Onsager's bound for 12 ions in an anisotropic harmonic trap

12 classical point ions move in three dimensions: 4 of kind A (charge q = 1), 4 of kind B (charge q = 8) and 4 of kind C (charge q = 13). A pair at distance r has the energy qq′/r, and the trap gives each particle q(x² + 4y² + 16z²)/2. Enclose the lowest energy E₀.

Bounds are rounded outwards (lower ones down, upper ones up), and the balanced spring constants down. Gaps come from the printed bounds.

Onsager's idea is to smear each charge over a ball of radius a. By Newton's theorem that can only lower the repulsions, and it adds the self-energy 3q²/(5a). The result is a charged fluid, whose energy is convex in its density, so it can't lie below the fluid's equilibrium.

The fluid. A uniform ellipsoid with charge Q = 88 cancels the trap if its semi-axes have the product 3Q/21 = 88/7 and its depolarizing factors are 1/21, 4/21 and 16/21. The semi-axes X, Y, Z = 6.93322, 2.6144, 0.69356 balance spring constants of 0.99999, 3.99995, 15.99974, just below the true ones, which keeps the bound valid. Its energy is 0.9Q² R_F(X², Y², Z²) = 6969.6 × 0.314793 ≈ 2194.0, with Carlson's elliptic integral.

Smearing also raises a particle's trap energy by (21/10)qa². The two costs are least at a³ = (1/7)q, when the ball has the fluid's density, and then total 0.9q²/a. The table uses the unrounded a.
kind | a | cost each | cost in all
A | 0.5228 | 1.72164 | 6.9
B | 1.0455 | 55.09242 | 220.4
C | 1.2292 | 123.74114 | 495.0
Subtracting 722.3 gives E₀ ≥ 1471.7.

The best of 300 numerical descents gives 1471.7 ≤ E₀ ≤ 1528.9. Smearing adds 22.93 to each of its second moments Σqx², which the table compares with the fluid's.
axis | fluid's edge | farthest particle | fluid's moment | crystal's | smeared crystal's
x | 6.93 | 6.11 | 846.0 | 726.9 | 749.8
y | 2.61 | 1.95 | 120.3 | 73.09 | 96.02
z | 0.69 | 0.00 | 8.466 | 0 | 22.93

Overlapping balls account for under 0.1% of the gap (uncertified, from unrounded values): 2 AB pairs within 1.57, the closest at 1.48 (under 0.1%); 1 AC pair within 1.75, the closest at 1.75 (under 0.1%); 1 BB pair within 2.09, the closest at 2.02 (under 0.1%); 2 BC pairs within 2.27, the closest at 2.11 (under 0.1%) and 2 CC pairs within 2.46, the closest at 2.38 (under 0.1%). The rest is the smeared crystal's energy above the fluid's. Relative to the correlation energy, 665.1, by which the crystal undercuts the 2194.0 of the fluid, the gap is 8.6%. Other shapes, each at its best size, do no better:
smearing | lower bound | gap
hollow spheres | 1435.6 | 14%
Gaussian clouds | 1447.2 | 12%
balls of one radius, 1.15 | 1461.2 | 10%

By the virial theorem the trap holds a third of E₀, so in any ground state its energy is between 490.5 and 509.7.